Building the Kantorovich potential of six electrons on 12 sites of a body-centred cubic lattice

A finite lattice model has six electrons, at most one per site. With coordinates in units of 1/√3, the sites are A (1,2,0), B (0,1,1), C (2,1,1), D (4,1,1), E (4,3,1), F (3,0,2), G (1,2,2), H (3,2,2), J (3,4,2), K (2,1,3), L (4,3,3), M (1,2,4). The softened Coulomb pair energy 120/(r + 1) is rounded to w = 60, 56, 46, 41, 40, 36, 34, 34, 31 at squared distances r² = 1, 4/3, 8/3, 11/3, 4, 16/3, 19/3, 20/3, 8. The mean occupations are ρ = A 0.45, B 0.65, C 0.6, D 0.55, E 0.35, F 0.75, G 0.5, H 0.45, J 0.25, K 0.6, L 0.35, M 0.5. A plan is a mixture of configurations (lists of occupied sites) with these means, and V is the least mean repulsion of any plan. No quantum state with these occupations has less.

The pair energies are
   B  C  D  E  F  G  H  J  K  L  M
A 60 60 41 41 40 56 46 40 41 34 36
B    56 36 34 41 60 41 34 46 31 41
C       56 46 60 60 60 41 56 40 41
D          56 60 41 60 41 46 46 34
E             41 41 60 60 40 56 34
F                46 56 36 60 41 40
G                   56 46 60 41 56
H                      56 60 60 46
J                         41 60 40
K                            46 60
L                               41

Given any potential u on the sites, call a configuration's repulsion minus its sum of u its net energy. If c is the lowest of the 924 net energies, averaging gives V ≥ c + Σ u_i ρ_i. Start from the potential of ρ less the one unit of charge nearest the site (its own first), rounded: u = A 222, B 218, C 267, D 232, E 214, F 241, G 257, H 268, J 204, K 256, L 207, M 207. The lowest is BCEFHM, with c = 697 − 218 − 267 − 214 − 241 − 268 − 207 = −718, so V ≥ −718 + 1414.7 = 696.7.

If every lowest configuration has at most k electrons in a set S, but ρ(S) > k, raising u on S by δ gains δ(ρ(S) − k), until a fuller configuration ties. Each step scans many sets for an S with a large gain. It lists the configurations that are lowest, then one that ties with them soonest and its present net energy.
1. S = BDFKL has ρ = 2.9 but gets 2 from BCEFHM. ACDGKL has 3 there, at 724 − 222 − 267 − 232 − 257 − 256 − 207 = −717, so δ = 1. Now u = (222, 219, 267, 233, 214, 242, 257, 268, 204, 257, 208, 207), c = −720, V ≥ 697.6.
2. S = ABGHKM has ρ = 3.15 but gets 3 from ACDGKL, ADFGJK, ADFGKL, BCDGKL, BCEFHM. ABDHKM has 5 there, at 694 − 222 − 219 − 233 − 268 − 257 − 207 = −712, so δ = 8/2 = 4. Now u = (226, 223, 267, 233, 214, 242, 261, 272, 204, 261, 208, 211), c = −732, V ≥ 698.2.
3. S = ABCFGKM has ρ = 4.05 but gets 4 from ABDHKM, ACDGKL, ADFGJK, ADFGKL, AEFGHK, BCDGKL, BCEFHM. ACEFKM has 5 there, at 696 − 226 − 267 − 214 − 242 − 261 − 211 = −725, so δ = 7. Now u = (233, 230, 274, 233, 214, 249, 268, 272, 204, 268, 208, 218), c = −760, V ≥ 698.55.
4. S = JLM has ρ = 1.1 but gets at most 1 from ABDHKM, ACDGKL, ACEFKM, ADFGJK, ADFGKL, AEFGHK, BCDGKL, BCEFHM. ACFGLM has 2 there, at 692 − 233 − 274 − 249 − 268 − 208 − 218 = −758, so δ = 2. Now u = (233, 230, 274, 233, 214, 249, 268, 272, 206, 268, 210, 220), c = −762, V ≥ 698.75.
5. S = ABEJL has ρ = 2.05 but gets 2 from ABDHKM, ACDGKL, ACEFKM, ACFGLM, ADFGJK, ADFGKL, BCDGKL, BCDJKM, BCEFHM, BCFHJM. ABEFHM has 3 there, at 657 − 233 − 230 − 214 − 249 − 272 − 220 = −761, so δ = 1. Now u = (234, 231, 274, 233, 215, 249, 268, 272, 207, 268, 211, 220), c = −764, V ≥ 698.8.

The lowest configurations can now be mixed into ρ, and such a plan attains the bound:
probability | configuration | repulsion | sum of u
0.25 | BCEFHM | 697 | 1461
0.2 | BCDGKL | 721 | 1485
0.15 | ADFGJK | 695 | 1459
0.15 | ADFGKL | 699 | 1463
0.1 | BCFHJM | 689 | 1453
0.05 | ABDHKM | 694 | 1458
0.05 | ABEFHM | 657 | 1421
0.05 | ACEFKM | 696 | 1460
Hence V = 0.25·697 + 0.2·721 + 0.15·695 + 0.15·699 + 0.1·689 + 0.05·694 + 0.05·657 + 0.05·696 = 698.8, which is 91.36 below the mean field, Σ_{i<j} w_ij ρ_i ρ_j = 790.16. Relative to that 91.36, the gap was 2.3% initially, 1.3% after step 1, 0.27% after step 3 and 0.055% after step 4.

Other starting points would have given:
trial potential | u, rounded | lowest | V ≥ | gap
zero | 0, 0, 0, 0, 0, 0, 0, 0, 0, 0, 0, 0 | ABEFLM | 611 | 96%
the Hartree potential Σ_{j≠i} w_ij ρ_j | 255, 239, 291, 259, 253, 256, 287, 301, 249, 280, 246, 237 | ADGHJK | 681.5 | 19%
the Fermi–Amaldi potential, 5/6 of Σ_{j≠i} w_ij ρ_j | 213, 199, 242, 215, 211, 213, 239, 251, 208, 233, 205, 198 | ACDJKM, AEFGLM | 682.25 | 18%